Which orbitals give the best lower bound from a few operators: 4 electrons in 4 orbitals of [H₃C···H···CN]⁺ with H1 2.37 Å from C2 and 1.07 Å from C6

The reacting complex [H₃C···H···CN]⁺, with H1 2.37 Å from C2 and 1.07 Å from C6, in a straight line. We keep 4 electrons in 4 localized RHF/cc-pVDZ orbitals, and freeze the other 18. Filled in the mean field: 1 = sp(N), 2 = σ(H1–C6). Empty: 3 = σ*(H1–C6), 4 = p(C2).

Let a_p and b_p remove an up and a down electron from orbital p, and E_pq = a_p†a_q + b_p†b_q. Then H = Σ h_pq E_pq + ½ Σ (pq|rs) (E_pq E_rs − δ_qr E_ps) is defined by these rounded integrals, with h_pq = h_qp and (pq|rs) = (qp|rs) = (rs|pq). Any others are set to zero. That can drop small repulsion integrals, apart from their mean field, which we add to h. With that and the rounding, this H is only a model of the active space. Energies are in millihartree.
h11 = −2027, h22 = −2167, h33 = −1215, h44 = −932, h12 = 26, h13 = 16, h14 = 17, h23 = 101, h24 = 61, h34 = −88
(11|11) = 773, (11|22) = 242, (11|33) = 246, (11|44) = 114, (22|22) = 699, (22|33) = 668, (22|44) = 218, (33|33) = 691, (33|44) = 234, (44|44) = 632
(13|13) = 4, (23|23) = 159, (24|24) = 6, (34|34) = 3
(11|12) = −7, (11|13) = −37, (11|14) = −17, (11|23) = −43, (11|24) = −10, (11|34) = 5, (22|12) = 7, (22|13) = 15, (22|23) = −16, (22|24) = −42, (33|12) = 8, (33|13) = 15, (33|23) = 3, (33|24) = −36, (44|12) = 4, (44|13) = 6, (44|14) = 12, (44|23) = 37, (44|24) = 26, (44|34) = −19
(12|23) = 8, (13|23) = 8, (14|23) = 2, (23|24) = 3, (23|34) = −11

E₀ is the lowest energy of this finite-basis H for 4 electrons with total spin 0. ⟨H⟩ is linear in the moments γ_pq = ⟨E_pq⟩ and Γ(pq|rs) = ⟨E_pq E_rs⟩ − δ_qr γ_ps, the spin-free one- and two-electron reduced density matrices (RDMs). As H is real, we can take the state to be real, with γ_pq = γ_qp and Γ(pq|rs) = Γ(rs|pq) = Γ(qp|sr). Minimizing ⟨H⟩ over all values of the moments that meet a chosen set of necessary conditions is a semidefinite program, and gives a lower bound (the variational 2-RDM method, or bootstrap).

Our operators are the excitations E_pq, the triplet excitations M_pq = √6 b_p†a_q, the singlet pairs S_pq = b_q a_p + b_p a_q, the triplet pairs T_pq = √6 a_q a_p, the hole pairs S† and T†, and c_p = √2 a_p and c†. The square roots only clear fractions. Averaging a state over all directions of its spin leaves γ and Γ unchanged, so we always do so, for trial states too. Then γ and Γ determine the averages of our operators' products. Normal ordering gives
⟨E_pq†E_rs⟩ = δ_pr γ_qs + Γ(qp|rs)
⟨M_pq†M_rs⟩ = 3δ_pr γ_qs − Γ(qp|rs) − 2Γ(qs|rp)
⟨S_pq†S_rs⟩ = Γ(pr|qs) + Γ(ps|qr)

The N-representability conditions that we impose are:
- Sum rules, two for the number of electrons and one for the total spin: Σ γ_pp = 4, Σ_r Γ(pq|rr) = 3γ_pq and Σ_r Γ(pr|rq) = 0.
- Box bounds: 0 ≤ γ_pp ≤ 2, 0 ≤ Γ(pp|qq) ≤ 4, and any other γ is within ±1 and Γ within ±2.
- ⟨A†A⟩ ≥ 0 for each single operator A above.
- The square O†O has ⟨O†O⟩ ≥ 0 for every real combination O of the operators in a chosen basis, so that their moment matrix ⟨A†B⟩ is positive semidefinite. It has a block for each type of operator, and the constant 1 counts as type E. Complete blocks give the P (S, T), Q (S†, T†) and G (E, M) conditions.

This H is small enough to diagonalize, so we do that first. To make a trial state, we take the main kets of the exact lowest state, and optimize and round their amplitudes. This trial state, which we don't normalize, gives an upper bound. In its kets, pq creates the singlet pair a_p†b_q† + a_q†b_p†, and pp creates a_p†b_p†.
ψ = 200|11 22⟩ − 17|11 33⟩ − |11 34⟩
Its energy is U ≈ −5961.296, and its correlation energy, counted from its first ket, is 13.3. The orbitals hold 2.00, 1.99, 0.01 and 0.00 electrons. By the gap we mean U minus the lower bound, and by a gain or loss a rise or fall of the lower bound. We also solve with complete blocks beforehand, and use that bound and E₀ to judge our progress and decide when to stop.

We start with these operators in the basis:
Complete blocks: S†, T†
The bound is then −6045.2.

A complete block is the same condition in any orbitals, but a few operators are not, and nor are the box bounds. We add up to 16 operators in these orbitals, and then start again in atom-centred orbitals that span the same space. To set that budget, we made a first run in each set of orbitals, not shown here. Each could go past 16 operators while its gap was still large, but had to stop once it had 28 or more. They added 7 and 14 respectively. We took the smallest number, but at least 16. At each step we look for single operators or small groups that would rule out the current minimizer, and shortlist them, mainly by cheap estimates that use ψ. We try each candidate by solving again, and keep the one that raises the bound most per operator. Those that we show or work through are picked afterwards: the winner, and a sample that favours large gains and violations. Choices are made before rounding, and ties or very near ties are broken arbitrarily. Gains, losses and computed bounds follow from the rounded gaps, so a very small gain or loss shows as zero. Moments, matrix entries, weights and other diagnostics are each rounded from unrounded values, so they can disagree in the last digits, or show as zero when small. Numbers are computed in floating point unless they are called proved. Proved bounds are rounded outwards, and the windows between them come from the printed numbers, as do percentages. By the minimizer we mean the optimal moments, taken near their analytic centre if they aren't unique.

The dual solution is a certificate: it writes ⟨H⟩ as the bound plus nonnegative terms, such as weighted squares. A term's slack is its value in ψ, so the slacks add up to the gap and show where the bound, or ψ, falls short. In a tight certificate, an operator's square can therefore have a large weight only if the operator nearly annihilates ψ. A certificate's split into squares isn't unique, so squares that we quote in different places can come from different splits. In tables, O combines the new operators, and perhaps some already in the basis, so that its square has a negative average at the minimizer.

Step 1. The gap is 83.9. We try 22 candidates, and show 10.
Terms with most slack, taking at most one from each block: the square of S23† − 0.78 S34† − 0.66 S22† − 0.54 S33† + … with weight 25 has 53.
The off-diagonal moments that lower the minimizer's energy most, relative to ψ, are Γ(34|44) = 1.40 (0.00 in ψ; coefficient −38 in ⟨H⟩, counting every term with this moment), Γ(11|23) = 0.39 (0.00 in ψ; coefficient −86 in ⟨H⟩) and Γ(23|23) = −0.29 (−0.17 in ψ; coefficient 159 in ⟨H⟩).
add | O | ⟨O†O⟩ | in ψ | gain
E24, E33 | E33 − 0.9 E24 | −0.23 | 0.029 | 13.8
E34, E44 | E34 − E44 | −2.7 | <0.01 | 50.0
E43, E44 | E43 − E44 | −2.8 | 0.01 | 51.7
M33, M34 | M33 − M34 | −8.3 | <0.01 | 51.5
M34, M43 | M34 − M43 | −12 | <0.1 | 19.1
M34, M44 | M34 + M44 | −8.3 | <0.01 | 50.8
M43, M44 | M43 + M44 | −8.2 | 0.05 | 50.9
S23, S34 | S23 − 0.9 S34 | −0.54 | <0.001 | 15.8
S33, S44 | S33 + S44 | −7.8 | 0.03 | 19.1
S34, S44 | S34 − S44 | −5.6 | <0.01 | 52.1
We keep S34 and S44. Since S34 takes an electron from the nearly empty p(C2), it nearly annihilates ψ, and its square averages to only 0.0001 there. The new certificate has S34 in the square of S44 − 0.1 S34, with weight 103.

If a square averages to −v at the minimizer, forcing it up to zero should raise the bound by about kv²/2, where k is its stiffness. A new operator often gains more than that, since it allows other squares too. One extra solve gives the stiffness of every square: 1/k = gᵀ(∇²Φ)⁻¹g, where g is the gradient of that average with respect to the independent moments, and Φ = −μ Σ log det is the interior-point solver's barrier, summed over the blocks and scalar inequalities, at the central path's point with μ = gap/200. These estimates can be a poor guide, so we leave them out of a step's table, or its set of worked examples, if that has an estimate far above the gap.

Step 2. The gap is 31.8. We try 22 candidates, and show 9.
Terms with most slack: the square of S24† − 0.83 S23† + 0.44 S22† + 0.21 S34† + … with weight 63 has 13.
Off the diagonal, the energy is lowered most by Γ(23|23) = −0.27 (−0.17 in ψ; coefficient 159 in ⟨H⟩), Γ(24|33) = 0.17 (0.00 in ψ; coefficient −72 in ⟨H⟩) and Γ(24|44) = −0.14 (0.00 in ψ; coefficient 52 in ⟨H⟩).
add | lowest eigenvector of the enlarged matrix | eigenvalue −v | eigenvector's square in ψ | k | kv²/2 | gain
E23, E32, E34 | 0.7 E23 − 0.7 E34 + 0.2 E32 | −0.23 | 0.020 | 280 | 7.4 | 9.6
E23, E34 | 0.7 E23 − 0.7 E34 | −0.17 | 0.008 | 370 | 5.3 | 3.8
E34, E43 | 0.7 E43 + 0.7 E34 | −1.9 | 0.01 | 24 | 43 | 5.4
M23, M32 | M23 − 0.1 M32 | −0.054 | 0.017 | 2200 | 3.2 | 4.5
M23, M43 | 0.7 M43 + 0.7 M23 | −0.47 | 0.043 | 130 | 14 | 14.1
M34, M43 | 0.7 M43 − 0.7 M34 | −5.8 | 0.02 | 2.7 | 45 | 5.6
S23 | 0.7 S23 − 0.7 S34 + 0.2 S44 | −0.32 | <0.001 | 280 | 14 | 15.8
S24 | 0.7 S24 + 0.7 S44 + 0.3 S34 | −0.28 | <0.001 | 680 | 27 | 16.6
S33 | 0.7 S33 + 0.7 S44 + … | −3.9 | 0.01 | 6.2 | 47 | 6.7
We keep S24, which takes a singlet pair from σ(H1–C6) and p(C2). Since S24 takes an electron from the nearly empty p(C2), it nearly annihilates ψ, and its square averages to about 0 there. The new certificate has S24 in the square of S24 + 0.77 S44 + 0.21 S34, with weight 49, and its cross terms with S24 supply 21 of the coefficient 74 of Γ(23|44) in ⟨H⟩.

Step 3. The gap is 15.20. We try 22 candidates, and show 7.
Slack in each block or other part of the certificate, leaving out any that rounds to zero: box bounds 0.6, single operators 2.0, S† 11.7, T† 0.9.
Terms with most slack: the square of S22† − 0.56 S24† + 0.32 S12† + 0.23 S33† + … with weight 80 has 8.1.
(a) The minimizer has Γ(34|34) = −1.96 (0.00 in ψ; coefficient 3 in ⟨H⟩), γ33 = 0.02, γ44 = 0.02 and Γ(34|43) = 0.01. For O = E34 + E43,
⟨O†O⟩ = [γ44 + Γ(34|43)] + [γ33 + Γ(34|43)] + 2Γ(34|34) = 0.03 + 0.03 − 3.92 = −3.86, against 0.01 in ψ.
Adding E34 and E43 gains 4.59.
(b) The minimizer has Γ(24|34) = 0.085 (0.00 in ψ; coefficient 0 in ⟨H⟩), Γ(22|44) = 0.01, Γ(24|42) = 0.00 and Γ(33|44) = 0.02. For O = M43 + 0.9 M24,
⟨O†O⟩ = [3γ33 − 2Γ(33|44) − Γ(34|43)] + 0.81[3γ44 − 2Γ(22|44) − Γ(24|42)] − 5.4Γ(24|34) = 0.01 + 0.03 − 0.46 = −0.42, against 0.043 in ψ.
Adding M24 and M43 gains 0.43.
(c) For O = M34 − M43,
⟨O†O⟩ = [3γ44 − 2Γ(33|44) − Γ(34|43)] + [3γ33 − 2Γ(33|44) − Γ(34|43)] + 6Γ(34|34) = 0.01 + 0.01 − 11.76 = −11.74, against less than 0.1 in ψ.
Adding M34 and M43 gains 4.68.
Gains from other candidates: M13 and M34 → 0.63; S13 → 1.00; S14 → 1.14; S33 → 6.87.
We keep S33, which takes a singlet pair from σ*(H1–C6). The new certificate has S33 in the square of S33 − 0.22 S24 − 0.07 S34 + 0.021 S44, with weight 27, and its cross terms with S33 supply 2.3 of the coefficient 3 of Γ(34|34) in ⟨H⟩.

Step 4. The gap is 8.33. We try 22 candidates, and show 9.
Terms with most slack: the square of S22† + 0.38 S12† + 0.14 S33† + 0.09 S13† + … with weight 220 has 2.8; the square of M43 with weight 62 has 2.7; the square of T23† + 0.95 T24† − 0.05 T13† + 0.05 T14† + … with weight 26 has 0.9.
add | eigenvector | −v | in ψ | k | kv²/2 | gain
E13, E14, E44 | 0.7 E44 + 0.6 E14 − 0.5 E13 | −0.062 | <0.0001 | 830 | 1.6 | 1.19
E14, E44 | 0.7 E14 + 0.7 E44 | −0.044 | <0.0001 | 640 | 0.62 | 0.55
E23, E32 | E23 + 0.1 E32 | −0.014 | 0.0029 | 24000 | 2.4 | 3.40
M13, M33, M43 | 0.7 M13 + 0.6 M43 − 0.4 M33 | −0.21 | 0.017 | 71 | 1.6 | 1.34
M14, M44 | 0.8 M14 − 0.7 M44 | −0.15 | <0.001 | 61 | 0.69 | 0.68
M23, M32 | M23 − 0.1 M32 | −0.041 | 0.0088 | 3100 | 2.6 | 3.27
S13 | 0.7 S13 − 0.5 S34 + 0.5 S33 + … | −0.13 | 0.013 | 180 | 1.5 | 1.16
S14 | 0.7 S14 + 0.6 S44 − 0.4 S34 − 0.1 S33 + … | −0.13 | <0.001 | 170 | 1.4 | 1.23
S22 | 0.9 S33 − 0.3 S24 + 0.1 S22 − 0.03 S34 + … | −0.068 | 0.010 | 1800 | 4.2 | 5.93
We keep S22, which takes a singlet pair from σ(H1–C6). To see why S33 and S22 go together, note that S33|11 33⟩ = S22|11 22⟩. These kets have amplitudes −17 and 200 in ψ, so they cancel in S33 + 0.085 S22. Its square averages to 0 in ψ, against 0.029 for S33 alone. The new certificate has S22 in the square of S33 + 0.09 S22 + …, with weight 271, and its cross terms with S22 supply 93 of the coefficient 159 of Γ(23|23) in ⟨H⟩.

Step 5. The gap is 2.404. We try 22 candidates, and show 10.
Slack by part: single operators 0.01, S 0.01, S† 1.90, T† 0.48.
add | eigenvector | −v | in ψ | k | kv²/2 | gain
E13, E14, E44 | 0.7 E44 − 0.5 E13 + 0.5 E14 | −0.069 | <0.0001 | 840 | 2.0 | 1.373
E13, E44 | 0.7 E13 − 0.7 E44 | −0.047 | <0.0001 | 400 | 0.44 | 0.434
M13, M14, M33 | 0.7 M33 + 0.5 M14 − 0.5 M13 | −0.23 | <0.001 | 73 | 1.9 | 1.518
M13, M33 | 0.7 M33 − 0.7 M13 | −0.15 | <0.001 | 42 | 0.47 | 0.519
M13, M43 | 0.7 M13 + 0.7 M43 | −0.14 | 0.020 | 55 | 0.54 | 0.550
M14, M33 | 0.7 M14 + 0.7 M33 | −0.18 | <0.001 | 54 | 0.87 | 0.829
M14, M33, M44 | 0.7 M14 + 0.5 M33 − 0.5 M44 | −0.24 | <0.001 | 28 | 0.81 | 0.879
S12 | 0.9 S33 − 0.3 S24 − 0.2 S44 + 0.08 S12 + … | −0.012 | 0.012 | 4800 | 0.35 | 0.859
S13 | 0.7 S13 − 0.5 S34 + 0.5 S33 − 0.04 S44 + … | −0.15 | 0.007 | 160 | 1.8 | 1.444
S14 | 0.7 S14 + 0.5 S44 − 0.4 S34 − 0.3 S33 + … | −0.16 | <0.001 | 97 | 1.2 | 1.553
We keep S14, which takes a singlet pair from sp(N) and p(C2).

Step 6. The gap is 0.851. We try 22 candidates, and show 9.
Slack by part: S 0.01, S† 0.49, T† 0.35.
add | eigenvector | −v | in ψ | k | kv²/2 | gain
E13, E23, E32 | 0.8 E23 + 0.6 E13 + 0.08 E32 | −0.0021 | 0.00043 | 40000 | 0.088 | 0.264
E14, E23, E24 | 0.8 E24 − 0.5 E23 + 0.4 E14 | −0.0014 | 0.0023 | 49000 | 0.048 | 0.051
E21, E23, E24 | 0.9 E24 − 0.4 E23 + 0.2 E21 | −0.0016 | 0.0023 | 39000 | 0.050 | 0.050
E23, E24, E32 | 0.8 E23 − 0.6 E24 + 0.06 E32 | −0.0051 | 0.00003 | 20000 | 0.26 | 0.402
M13, M33 | 0.8 M33 − 0.6 M13 | −0.0037 | 0.00010 | 4100 | 0.028 | 0.034
M33, M34 | 0.8 M33 − 0.6 M34 | −0.0089 | 0.00009 | 7200 | 0.29 | 0.325
S12 | S33 − 0.1 S24 + 0.1 S34 + 0.05 S12 + … | −0.0041 | 0.0041 | 17000 | 0.14 | 0.344
S13 | 0.6 S33 − 0.5 S14 + 0.5 S34 + 0.4 S13 + … | −0.0021 | 0.0016 | 3500 | 0.008 | 0.036
S23 | 0.7 S23 − 0.6 S24 + 0.3 S44 − 0.2 S34 + … | −0.0065 | 0.00008 | 220 | 0.005 | 0.372
We keep S23, which takes a singlet pair from σ(H1–C6) and σ*(H1–C6). The new certificate has S23 in the square of S23 − 0.23 S24 − 0.12 S33 − 0.012 S22 + …, with weight 243, and its cross terms with S23 supply −12 of the coefficient −32 of Γ(22|23) in ⟨H⟩.

With 7 operators added, the bound is −5961.775 and the gap is 0.479. We stop here, because little is left to gain in this way.

The sum-of-squares certificate for the conditions that we chose, rounded to rational numbers and verified in exact arithmetic, proves E₀ ≥ −5961.776. These are some of its main squares:
weight | operator | slack
292 | S23† − 0.13 S22† + 0.13 S24† + 0.09 S13† + … | 0.039
258 | S22† + 0.09 S12† + 0.09 S33† + 0.03 S13† + … | 0.038
205 | S33 − 0.11 S34 + 0.08 S22 − 0.06 S24 + … | 0.001
Note that S22†|11 33⟩ = S33†|11 22⟩. These kets have amplitudes −17 and 200 in ψ, so they cancel in S22† + 0.085 S33†. Its square averages to 0.00020 in ψ, against 0.029 for S22† alone.

With the trial state, we have proved −5961.776 ≤ E₀ ≤ −5961.295, a window of 0.481, or 3.6% of ψ's correlation energy. Our earlier diagonalization gave E₀ ≈ −5961.478, so the lower bound is off by 0.298 and the upper by 0.183.

Now take atom-centred orbitals. In terms of the first set of orbitals χ, they are:
1 = sp(N) ≈ χ1 − 0.08χ3
2 = s(H1) ≈ 0.06χ1 + 0.66χ2 + 0.74χ3
3 = sp(C6→H1) ≈ −0.05χ1 + 0.75χ2 − 0.66χ3 − 0.05χ4
4 = p(C2) ≈ 0.07χ2 + χ4
The integrals are rounded afresh, so E₀ may change a little:
h11 = −2024, h22 = −1529, h33 = −1856, h44 = −927, h12 = −21, h13 = 42, h14 = −2, h23 = −459, h24 = −76, h34 = 39
(11|11) = 779, (11|22) = 200, (11|33) = 287, (11|44) = 112, (22|22) = 833, (22|33) = 524, (22|44) = 261, (33|33) = 857, (33|44) = 183, (44|44) = 636
(13|13) = 2, (23|23) = 13, (24|24) = 3
(11|12) = 2, (11|13) = −4, (11|23) = −5, (11|34) = −2, (22|12) = −9, (22|13) = 12, (22|23) = 10, (22|24) = −5, (22|34) = −6, (33|12) = −9, (33|13) = 25, (33|23) = −4, (33|24) = −5, (33|34) = −6, (44|12) = −2, (44|13) = 2, (44|23) = −4, (44|24) = −13, (44|34) = 9

As before, we first diagonalize H, solve with complete blocks, and make a trial state:
ψ = 500|11 23⟩ + 481|11 33⟩ + 368|11 22⟩ + 57|12 33⟩ + 50|11 34⟩ − 44|13 22⟩ + 36|11 24⟩ + 17|14 33⟩ + 10|14 23⟩ + 7|14 22⟩ − 5|13 24⟩ + 4|22 33⟩
Its energy is U ≈ −5955.846, and its correlation energy, counted from the determinant of its most occupied natural orbitals, is 13.5. The orbitals hold 1.99, 0.89, 1.11 and 0.01 electrons.

With the same starting basis, the bound is −6037.0.

Steps 1 to 8, showing only what we keep:
step | gap | add | O | ⟨O†O⟩ | in ψ | gain
1 | 81.2 | M32, M34 | M34 − 0.9 M32 | −3.5 | 0.60 | 43.6
2 | 37.6 | M22 | M32 + 0.5 M22 | −0.23 | 0.11 | 14.0
3 | 23.59 | M42, M43 | M34 + 0.9 M42 − 0.9 M43 | −1.7 | 0.17 | 10.91
4 | 12.68 | M41 | M42 − 0.9 M43 − 0.1 M41 | −0.091 | 0.077 | 3.39
5 | 9.29 | S23, S33 | S33 − 0.9 S23 | −0.13 | 0.023 | 2.88
6 | 6.41 | M33 | M32 − M34 − 0.6 M33 | −0.12 | 0.016 | 1.77
7 | 4.64 | S13 | S33 − 0.9 S23 + 0.2 S13 | −0.060 | 0.011 | 2.59
8 | 2.050 | S22 | S22 − 0.7 S23 | −0.044 | 0.0089 | 1.204

Step 9. The gap is 0.846. We try 22 candidates, and show 7.
Slack by part: single operators 0.02, M 0.05, S 0.11, S† 0.25, T† 0.42.
Off the diagonal, the energy is lowered most by γ24 = 0.096 (0.090 in ψ; coefficient −152 in ⟨H⟩), γ13 = −0.110 (−0.105 in ψ; coefficient 84 in ⟨H⟩), Γ(13|22) = −0.152 (−0.140 in ψ; coefficient 24 in ⟨H⟩) and Γ(12|22) = 0.064 (0.050 in ψ; coefficient −18 in ⟨H⟩).
add | eigenvector | −v | in ψ | k | kv²/2 | gain
E14, E34 | 0.7 E14 − 0.7 E34 | −0.0094 | 0.0022 | 3000 | 0.13 | 0.142
M12 | 0.8 M12 − 0.4 M34 − 0.3 M42 + 0.3 M43 + … | −0.054 | 0.013 | 84 | 0.12 | 0.234
M14 | 0.8 M14 + 0.4 M42 − 0.3 M43 − 0.3 M33 + … | −0.075 | 0.016 | 14 | 0.039 | 0.258
M21 | 0.8 M32 − 0.5 M33 − 0.3 M34 + 0.05 M21 + … | −0.0032 | 0.0010 | 28000 | 0.14 | 0.309
M31 | 0.8 M32 − 0.5 M33 − 0.3 M34 − 0.06 M31 + … | −0.0036 | 0.00082 | 26000 | 0.17 | 0.367
S24 | 0.7 S24 + 0.6 S22 − 0.5 S23 − 0.07 S13 + … | −0.0086 | 0.00039 | 2100 | 0.078 | 0.083
S44 | 0.7 S44 + 0.6 S22 − 0.3 S23 − 0.2 S33 + … | −0.022 | 0.0002 | 29 | 0.007 | 0.011
We keep M31, which moves an electron from sp(N) to sp(C6→H1) and flips its spin. The new certificate has M31 in the square of M32 − 0.53 M33 + 0.2 M22 − 0.06 M31 + …, with weight 155, and its cross terms with M31 supply 31 of the coefficient 84 of γ13 in ⟨H⟩.

Step 10. The gap is 0.479. We try 22 candidates, and show 9.
Terms with most slack: the square of T23† − 0.62 T13† − 0.57 T12† − 0.57 T14† + … with weight 47 has 0.12; the square of S23† + 0.76 S22† − 0.45 S14† − 0.36 S12† + … with weight 52 has 0.09; the square of S33 − 0.99 S23 + 0.14 S13 + 0.04 S22 with weight 163 has 0.08.
(a) The minimizer has Γ(13|42) = −0.023 (−0.014 in ψ; coefficient 0 in ⟨H⟩), Γ(12|43) = 0.007 (0.016 in ψ; coefficient 0 in ⟨H⟩), γ22 = 0.889, γ44 = 0.013, Γ(11|22) = 1.762, Γ(12|21) = −0.870, Γ(33|44) = 0.012 and Γ(34|43) = 0.001. For O = M12 − M34,
⟨O†O⟩ = [3γ22 − 2Γ(11|22) − Γ(12|21)] + [3γ44 − 2Γ(33|44) − Γ(34|43)] + 2[Γ(12|43) + 2Γ(13|42)] = 0.013 + 0.014 − 0.078 = −0.051, against 0.0034 in ψ.
Adding M12 would give the enlarged matrix the lowest eigenvalue −0.030, whose eigenvector's square has stiffness 73, which suggests a gain of 0.033. It gains 0.115.
(b) The minimizer has Γ(24|24) = −0.023 (0.000 in ψ; coefficient 3 in ⟨H⟩), Γ(22|22) = 0.312, Γ(22|23) = 0.420, Γ(22|33) = 0.59, Γ(23|32) = 0.55, Γ(24|34) = 0.006 and Γ(44|44) = 0. For O = S44 + 0.8 S22 − 0.6 S23,
⟨O†O⟩ = 2Γ(44|44) + 1.28Γ(22|22) + 0.36[Γ(22|33) + Γ(23|32)] + 3.2Γ(24|24) − 2.4Γ(24|34) − 1.92Γ(22|23) = 0.000 + 0.399 + 0.410 − 0.074 − 0.014 − 0.806 = −0.085, against 0.0048 in ψ.
Adding S44 would give eigenvalue −0.050 and stiffness 18, so we expect 0.023. It gains 0.019.
(c) The minimizer has Γ(14|24) = 0.034 (0.000 in ψ; coefficient 0 in ⟨H⟩). For A = M14, B = M42 and C = M43,
⟨A†A⟩ = 3γ44 − 2Γ(11|44) − Γ(14|41) = 0.001
⟨A†B⟩ = −3Γ(14|24) = −0.102, ⟨B†B⟩ = 3γ22 − 2Γ(22|44) − Γ(24|42) = 2.66
⟨A†C⟩ = −3Γ(14|34) = −0.005, ⟨B†C⟩ = 3γ23 − 2Γ(23|44) − Γ(24|43) = 2.89, ⟨C†C⟩ = 3γ33 − 2Γ(33|44) − Γ(34|43) = 3.31
So O = A + 0.5B − 0.4C has ⟨O†O⟩ = −0.058, against 0.039 in ψ.
Adding M14 would give eigenvalue −0.057 and stiffness 12, so we expect 0.019. It gains 0.048.
Gains from other candidates: E14 and E34 → 0.032; M12, M14 and M24 → 0.177; M13 → 0.071; M24 → 0.038; S14 → 0.098; S24 → 0.006.
We keep M12, which moves an electron from s(H1) to sp(N) and flips its spin. Note that M12|13 22⟩ = M22|11 23⟩. These kets have amplitudes −44 and 500 in ψ, so they cancel in M12 + 0.088 M22. Its square averages to 0.0022 in ψ, against 0.015 for M12 alone. The new certificate has M12 in the square of M12 + 0.09 M22 + 0.03 M42 − 0.03 M32 + …, with weight 67, and its cross terms with M12 supply 6.9 of the coefficient 24 of Γ(13|22) in ⟨H⟩.

Step 11. The gap is 0.364. We try 20 candidates, and show 8.
(a) The minimizer has Γ(24|24) = −0.025 (0.000 in ψ; coefficient 3 in ⟨H⟩). For A = M24, B = M42, C = M43 and D = M41,
⟨A†A⟩ = 3γ44 − 2Γ(22|44) − Γ(24|42) = 0.023
⟨A†B⟩ = −3Γ(24|24) = 0.074, ⟨B†B⟩ = 3γ22 − 2Γ(22|44) − Γ(24|42) = 2.66
⟨A†C⟩ = −3Γ(24|34) = −0.011, ⟨B†C⟩ = 3γ23 − 2Γ(23|44) − Γ(24|43) = 2.889, ⟨C†C⟩ = 3γ33 − 2Γ(33|44) − Γ(34|43) = 3.32
⟨A†D⟩ = −3Γ(14|24) = −0.06, ⟨B†D⟩ = 3γ12 − 2Γ(12|44) − Γ(14|42) = 0.34, ⟨C†D⟩ = 3γ13 − 2Γ(13|44) − Γ(14|43) = −0.32, ⟨D†D⟩ = 3γ11 − 2Γ(11|44) − Γ(14|41) = 5.92
So O = A − 0.6B + 0.56C + 0.1D has ⟨O†O⟩ = −0.050, against 0.058 in ψ.
Adding M24 would give eigenvalue −0.048 and stiffness 15, so we expect 0.017. It gains 0.035.
(b) The minimizer has Γ(33|34) = 0.0484 (0.054 in ψ; coefficient −12 in ⟨H⟩), Γ(23|24) = 0.0445 (0.0432 in ψ; coefficient 0 in ⟨H⟩), Γ(34|43) = 0.0023 (0.0043 in ψ; coefficient 0 in ⟨H⟩), Γ(22|22) = 0.313, Γ(23|23) = 0.398, Γ(33|33) = 0.538 and Γ(33|44) = 0.0105. For O = S34 − 0.4 S22 + 0.2 S33,
⟨O†O⟩ = [Γ(33|44) + Γ(34|43)] + 0.32Γ(22|22) + 0.08Γ(33|33) − 1.6Γ(23|24) + 0.8Γ(33|34) − 0.32Γ(23|23) = 0.0128 + 0.1002 + 0.0430 − 0.0712 + 0.0387 − 0.1274 = −0.0039, against 0.0015 in ψ.
Adding S34 would give eigenvalue −0.0063 and stiffness 3400, so we expect 0.067. It gains 0.109.
Gains from other candidates: E14, E32 and E33 → 0.010; E14, E33 and E34 → 0.032; E14, E42 and E43 → 0.001; E24, E42 and E43 → 0.000; S24 → 0.032; S44 → 0.025.
We keep S34, which takes a singlet pair from sp(C6→H1) and p(C2).

With 14 operators added, the bound is −5956.101 and the gap is 0.255. We stop here, because little is left to gain in this way.

The sum-of-squares certificate for the conditions that we chose, rounded to rational numbers and verified in exact arithmetic, proves E₀ ≥ −5956.102. These are some of its main squares:
weight | operator | slack
160 | S23 − 0.87 S33 − 0.2 S22 − 0.1 S34 + … | 0.053
138 | S23† + 0.7 S22† + 0.45 S33† + 0.08 S24† + … | 0.020
124 | M32 − 0.42 M33 + 0.3 M22 − 0.11 M34 + … | 0.010
The operator S23 − 0.9 S33 takes an electron from the antibonding combination of s(H1) and sp(C6→H1), φ2 − 0.9φ3 (where φ_p is orbital p), which holds only 0.03 electrons. So its square averages to only 0.036 in ψ, against 1.1 for S23 alone.

With the trial state, we have proved −5956.102 ≤ E₀ ≤ −5955.846, a window of 0.256, or 1.9% of ψ's correlation energy. Our earlier diagonalization gave E₀ ≈ −5955.861, so the lower bound is off by 0.241 and the upper by 0.015.

Each set of orbitals has its own trial state, and complete blocks would leave them gaps of 0.184 and 0.017. So to compare them, we give how far each gap is above that:
operators added, at most | localized orbitals | atom-centred orbitals
0 | 83.7 | 81.2
3 | 15.02 | 23.57
6 | 0.667 | 9.27
8 | 0.295 | 6.39
11 | 0.295 | 0.829
14 | 0.295 | 0.238
The search in localized orbitals stopped at 7 operators, so its column can't improve beyond that.